Ground-state bootstrap of a Fermi–Pasta–Ulam–Tsingou chain with fixed ends

On the whole of ℝ³, with ħ = 1, H = ½(p_x² + p_y² + p_z²) + V and
  V = −0.5[x² + (y − x)² + (z − y)² + z²] + [x³ + (y − x)³ + (z − y)³ − z³] + [x⁴ + (y − x)⁴ + (z − y)⁴ + z⁴] + 3y².
Bound the ground energy E₀ on both sides.

Bounds, including derived ones, are rounded outwards (lower ones down, upper ones up). Widths, growth factors and percentages come from the printed numbers, and keep two significant digits.

Expanded, V = 2x⁴ − 4x³y + 6x²y² − 4xy³ + 2y⁴ − 4y³z + 6y²z² − 4yz³ + 2z⁴ + 3x²y − 3xy² + 3y²z − 3yz² − x² + xy + 2y² + yz − z². The ground state is invariant under (x, y, z) → (−z, −y, −x). The partial derivatives of V are
  V_x = 8x³ − 12x²y + 12xy² − 4y³ + 6xy − 3y² − 2x + y
  V_y = −4x³ + 12x²y − 12xy² + 8y³ − 12y²z + 12yz² − 4z³ + 3x² − 6xy + 6yz − 3z² + x + 4y + z
  V_z = −4y³ + 12y²z − 12yz² + 8z³ + 3y² − 6yz + y − 2z
Stationarity, ⟨[H, O]⟩ = 0, gives
  O = xp_x: ⟨p_x²⟩ = 8⟨x⁴⟩ − 12⟨x³y⟩ + 12⟨x²y²⟩ − 4⟨xy³⟩ + 6⟨x²y⟩ − 3⟨xy²⟩ − 2⟨x²⟩ + ⟨xy⟩
  O = yp_y: ⟨p_y²⟩ = −4⟨x³y⟩ + 12⟨x²y²⟩ − 12⟨xy³⟩ + 8⟨y⁴⟩ − 12⟨y³z⟩ + 12⟨y²z²⟩ − 4⟨yz³⟩ + 3⟨x²y⟩ − 6⟨xy²⟩ + 6⟨y²z⟩ − 3⟨yz²⟩ + ⟨xy⟩ + 4⟨y²⟩ + ⟨yz⟩
  O = p_x: 8⟨x³⟩ − 12⟨x²y⟩ + 12⟨xy²⟩ − 4⟨y³⟩ + 6⟨xy⟩ − 3⟨y²⟩ − 2⟨x⟩ + ⟨y⟩ = 0
  O = xp_y − yp_x: −4⟨x⁴⟩ + 4⟨x³y⟩ − 4⟨xy³⟩ − 12⟨xy²z⟩ + 12⟨xyz²⟩ − 4⟨xz³⟩ + 4⟨y⁴⟩ + 3⟨x³⟩ − 6⟨x²y⟩ − 6⟨xy²⟩ + 6⟨xyz⟩ − 3⟨xz²⟩ + 3⟨y³⟩ + ⟨x²⟩ + 6⟨xy⟩ + ⟨xz⟩ − ⟨y²⟩ = 0
  O = yp_z − zp_y: 4⟨x³z⟩ − 12⟨x²yz⟩ + 12⟨xy²z⟩ − 4⟨y⁴⟩ + 4⟨y³z⟩ − 4⟨yz³⟩ + 4⟨z⁴⟩ − 3⟨x²z⟩ + 6⟨xyz⟩ + 3⟨y³⟩ − 6⟨y²z⟩ − 6⟨yz²⟩ + 3⟨z³⟩ − ⟨xz⟩ + ⟨y²⟩ − 6⟨yz⟩ − ⟨z²⟩ = 0
So E₀ = ⟨ε⟩, with ε = 6x⁴ − 12x³y + 18x²y² − 12xy³ + 6y⁴ − 12y³z + 18y²z² − 12yz³ + 6z⁴ + 7.5x²y − 7.5xy² + 7.5y²z − 7.5yz² − 2x² + 2xy + 4y² + 2yz − 2z².

Every state has ⟨O†O⟩ ≥ 0, and the ground state also has ⟨O†[H, O]⟩ ≥ 0, as O cannot lower its energy. For O = ∂_x + W, with a polynomial W, these are ⟨P⟩ ≥ 0 and ⟨N⟩ ≥ 0, where
  P = xV_x + W² − W_x, N = ½V_xx − 2WV_x + 0.5|∇W|², and likewise in the other variables.

From below:
  O = ∂_x − 0.2 + 1.2x − 0.2y + 0.4x² + 0.2xy + 0.1xz − 0.1y² − 0.1z²: P₁ = 8.16x⁴ − 11.84x³y + 0.08x³z + 11.96x²y² + 0.04x²yz − 0.07x²z² − 4.04xy³ − 0.02xy²z − 0.04xyz² − 0.02xz³ + 0.01y⁴ + 0.02y²z² + 0.01z⁴ + 0.96x³ + 6.32x²y + 0.24x²z − 3.32xy² − 0.04xyz − 0.24xz² + 0.04y³ + 0.04yz² − 0.72x² + 0.44xy − 0.04xz + 0.08y² + 0.04z² − 1.28x − 0.12y − 0.1z − 1.16
  O = ∂_y − 0.3x + 2.8y − 0.3z + 0.8x² − 0.8xy + 0.8yz − 0.8z²: P₂ = 0.64x⁴ − 5.28x³y + 12.64x²y² + 1.28x²yz − 1.28x²z² − 12xy³ − 1.28xy²z + 1.28xyz² + 8y⁴ − 12y³z + 12.64y²z² − 5.28yz³ + 0.64z⁴ − 0.48x³ + 7.96x²y − 0.48x²z − 10.48xy² + 0.48xz² + 10.48y²z − 7.96yz² + 0.48z³ + 0.09x² − 0.68xy + 0.18xz + 11.84y² − 0.68yz + 0.09z² + 0.8x − 0.8z − 2.8
  O = ∂_z + 0.2 − 0.2y + 1.2z + 0.1x² − 0.1xz + 0.1y² − 0.2yz − 0.4z²: P₃ = 0.01x⁴ − 0.02x³z + 0.02x²y² − 0.04x²yz − 0.07x²z² − 0.02xy²z + 0.04xyz² + 0.08xz³ + 0.01y⁴ − 4.04y³z + 11.96y²z² − 11.84yz³ + 8.16z⁴ − 0.04x²y + 0.24x²z + 0.04xyz − 0.24xz² − 0.04y³ + 3.32y²z − 6.32yz² − 0.96z³ + 0.04x² − 0.04xz + 0.08y² + 0.44yz − 0.72z² + 0.1x + 0.12y + 1.28z − 1.16
  ε − 0.5P₁ − 0.5P₂ − 0.5P₃ = 1.595x⁴ − 3.44x³y − 0.03x³z + 5.69x²y² − 0.64x²yz + 0.71x²z² − 3.98xy³ + 0.66xy²z − 0.64xyz² − 0.03xz³ + 1.99y⁴ − 3.98y³z + 5.69y²z² − 3.44yz³ + 1.595z⁴ − 0.24x³ + 0.38x²y − 0.6xy² + 0.6y²z − 0.38yz² + 0.24z³ − 1.705x² + 2.12xy − 0.05xz − 2y² + 2.12yz − 1.705z² + 0.19x − 0.19z + 2.56
This is 1.7 plus a sum of squares, whose exact Gram matrix has size 9.
Hence E₀ ≥ 1.7.

From above:
  O = ∂_x + 3.8x: N₄ = −60.8x⁴ + 91.2x³y − 91.2x²y² + 30.4xy³ − 45.6x²y + 22.8xy² + 27.2x² − 19.6xy + 6y² + 3y + 6.22
  O = ∂_y + 4.8y: N₅ = 38.4x³y − 115.2x²y² + 115.2xy³ − 76.8y⁴ + 115.2y³z − 115.2y²z² + 38.4yz³ − 28.8x²y + 57.6xy² − 57.6y²z + 28.8yz² + 6x² − 21.6xy − 26.4y² − 21.6yz + 6z² − 3x + 3z + 13.52
  O = ∂_z + 3.8z: N₆ = 30.4y³z − 91.2y²z² + 91.2yz³ − 60.8z⁴ − 22.8y²z + 45.6yz² + 6y² − 19.6yz + 27.2z² − 3y + 6.22
  −ε − 0.122N₄ − 0.104N₅ − 0.122N₆ − 0.07V_x + 0.07V_z = 1.4176x⁴ − 3.12x³y + 5.1072x²y² − 3.6896xy³ + 1.9872y⁴ − 3.6896y³z + 5.1072y²z² − 3.12yz³ + 1.4176z⁴ − 0.56x³ + 1.8984x²y − 2.112xy² + 2.112y²z − 1.8984yz² + 0.56z³ − 1.9424x² + 2.2176xy − 2.2984y² + 2.2176yz − 1.9424z² + 0.452x − 0.452z − 2.92376
This is −4.5 plus a sum of squares, whose exact Gram matrix has size 9.
Hence E₀ ≤ 4.5.

Give weight 1 to x, y and z and weight 2 to each momentum. Both conditions, for all O up to a total weight, and stationarity, for products of two such O, form a semidefinite program in the moments. Its least and greatest ⟨H⟩ bound E₀, and its duals are checked exactly. The width between the bounds is relative to the zero-point energy, E₀ − min V ≈ 2.96.

constraints | free moments | lower | upper | width | seconds
⟨V⟩ with position moments only | 18 | −0.2501 | none | — | 0.02
weight 2, without ⟨O†[H, O]⟩ ≥ 0 | 16 | 1.82 | none | — | 0.02
weight 2 (13 operators) | 24 | 1.82 | 4.04 | 0.75 | 0.05
weight 3 (32 operators) | 68 | 2.700 | 2.83 | 0.044 | 0.3
weight 4 (71 operators) | 135 | 2.710465 | 2.7124 | 6.5×10⁻⁴ | 3
weight 5 (140 operators) | 274 | 2.71055058 | 2.7105561 | 1.9×10⁻⁶ | 57

Trial states give E₀ ≤ 2.86 (Hartree product) and E₀ ≤ 2.71055097 (24 oscillator states a variable). The bootstrap's upper bound passes the first at weight 3.

With constraints left out at weight 3, each bound's distance from the opposite end of the best interval, [2.71055058, 2.71055097], grows by the factor in brackets:

restriction | lower | upper
momenta appear in no product | 2.679 (×3.0) | 3.69 (×8.2)
no O above weight 2 mixes variables | 2.44 (×26) | 3.27 (×4.7)
no O above weight 2 mixes three variables | 2.699 (×1.1) | 2.83 (×1.0)
⟨O†O⟩ only without momenta | 0.62 (×200) | 3.53 (×6.9)
⟨O†[H, O]⟩ ≥ 0 only to weight 2, stationarity kept | 1.82 (×84) | 4.04 (×11)

The same constraints bound other means. The further columns are uncertified.

mean of | certified at weight 3 | a loose optimum at weight 2, without ⟨O†[H, O]⟩ ≥ 0 | Hartree product state
x | [0.030, 0.071] | 0.038 | 0.094
x² | [0.251, 0.276] | 0.40 | 0.24
y² | [0.1651, 0.1729] | 0.18 | 0.14
xy | [0.0362, 0.0458] | 0.036 | 0 within 10⁻⁴
xz | [−0.002, 0.031] | 0.018 | −0.0089
x⁴ | [0.182, 0.202] | 0.17 | 0.15
p_x² | [1.038, 1.112] | 0.64 | 1.12

The covariance of x and y is in [0.0362, 0.0458], so they are correlated. O = x + 0.54y + z − 0.11x² − 0.1xy + 0.1yz + 0.11z² − 0.1x³ − 0.1z³ has zero mean, ⟨O[H, O]⟩ ≤ 1.0108 and ⟨O²⟩ ≥ 0.5801, so E₁ − E₀ ≤ 1.743 (diagonalization gives 1.634). A Gaussian with variances 0.22, 0.14 and 0.22, centred at (0.09, 0, −0.09), gives E₀ ≤ 2.903, above the best upper bound by 6.5% of the zero-point energy.